¹¹Be in the p3/2–p1/2 shell model with a contact force, spin 5/2

¹¹Be is modelled as two protons and five neutrons outside an inert ⁴He core, in the finite basis of the orbits 0p3/2 and 0p1/2 at ε = 0 and 3 MeV. They interact only through the contact force −C b³ δ(r₁ − r₂), for oscillator orbitals of length b, with C = 70 MeV for pairs of isospin 0 and 50 MeV for isospin 1. Bound E, the lowest of the 5 levels with spin I = 5/2.

Bounds are rounded outwards (lower ones down, upper ones up). Gaps come from the printed numbers.

Diagonal elements of the interaction V, in MeV:
p3/2–p3/2, J = 0…3: −2.65, −2.22, −0.53, −2.22
p3/2–p1/2, J = 1, 2: −3.70, −2.22 (T = 0) and 0, −1.06 (T = 1)
p1/2–p1/2, J = 0, 1: −1.32, −1.85
Between J = 0 pairs in p3/2, p1/2, V ≈ [−2.65, −1.87; −1.87, −1.32].

Average over all determinants of protons (p3/2)², neutrons (p3/2)⁴ (p1/2)¹. Pair counts times means of the unrounded V, isospin 0 then 1, are 5·(−2.222) + 10·(−0.882) for p3/2–p3/2 and 1·(−2.778) + 5·(−0.661) for p3/2–p1/2. With Σε = 3, this centroid, taken without regard to spin, is −23.01.

H is the sum over 21 pairs of V + (ε₁ + ε₂)/6, whose lowest eigenvalues, with their (J, T), are at least −5.236 (1, 0), −3.687 (0, 1), −2.223 (3, 0) and −1.723 (2, 0). So E ≥ 21·(−5.236) ≥ −109.96. By Sasaki's bound one pair state holds at most (7 − 1)/2 = 3 pairs, so filling the multiplets gives E ≥ 9·(−5.236) + 9·(−3.687) + 3·(−2.223) ≥ −86.98.

Minimizing ⟨H⟩ over two-body density matrices that obey necessary conditions gives a lower bound. Coupled to good angular momentum, the matrix has 15 entries, with ⟨I²⟩ = 35/4 (which fixes the spin only on average) and ⟨T²⟩ ≥ 15/4. D, Q and G require ⟨O†O⟩ ≥ 0 for O = aa, a†a† and a†a, and T1 and T2 require ⟨O†O + OO†⟩ ≥ 0 for a†a†a† and a†a†a, in blocks labelled by the rank and isospin of O. Where a row's optimum clearly violates a block not yet imposed, one is named. The last row gives up isospin averaging, to fix exactly Z = 2 valence protons.
conditions | blocks, largest size | E ≥ | gap | violated eigenvalue | time
D | 6, 3 | −51.502 | 509% | G(1, 0): −1.8 | 20 ms
DQ | 12, 3 | −35.346 | 219% | G(1, 0): −0.88 | 20 ms
DG | 14, 4 | −29.097 | 106% | Q(1, 0): −0.18 | 30 ms
DQG | 20, 4 | −25.987 | 50% | T2(1/2, 1/2): −0.14 | 30 ms
+T1 | 27, 5 | −25.183 | 36% | T2(3/2, 1/2): −0.027 | 40 ms
+T2 | 36, 17 | −25.145 | 35% | – | 80 ms
+sharp Z | 40, 33 | −23.217 | 0.45% | – | 0.2 s
From above, diagonalization (7 states, 10 ms) gives −23.192. So −23.217 ≤ E ≤ −23.192 MeV, with the lower bound from the +sharp Z row, whose own certificate isn't printed. Gaps to that upper bound are shares of 5.56 MeV, the depth of V's lowest eigenvalue.

In the trial state, the DQG certificate's squares make up its gap of 2.795 MeV (Q 53%, G 40%, D 7%). Of its 8 G blocks, this matters most. Listed, from unrounded values, are the lowest eigenvalue at the DQ optimum, the MeV lost if the block is dropped, its squares' value in the trial state, and the main transitions in its leading square.
block | eigenvalue | loss | value | transitions
(1, 0) | −0.88 | 7.2 | 1.11 | 70% p1/2→p3/2, 12% p3/2→p1/2, 12% p1/2→p1/2

The orbits' occupations (uncertified), and the number of pairs in the fullest J = 0 isotriplet:
optimum | p3/2 | p1/2 | pairs
DQ | 5.02 | 1.98 | 4.81
DQG | 5.20 | 1.80 | 1.33
+T1 | 5.36 | 1.64 | 1.37
+T2 | 5.44 | 1.56 | 1.39
diagonalization | 5.62 | 1.38 | 1.36

The lowest level of each of these spins, with the same H, has these two lower bounds and upper bound:
I | DQG | +T2, proton number fixed exactly | E ≤
1/2 | −29.33 | −26.31 | −26.19
3/2 | −28.12 | −25.22 | −24.72
5/2 | −25.99 | −23.22 | −23.19
7/2 | −23.01 | −19.83 | −19.82
Above the I = 1/2 level, I = 3/2 lies at 0.97 to 1.59, I = 5/2 lies at 2.97 to 3.12 and I = 7/2 lies at 6.36 to 6.49 MeV.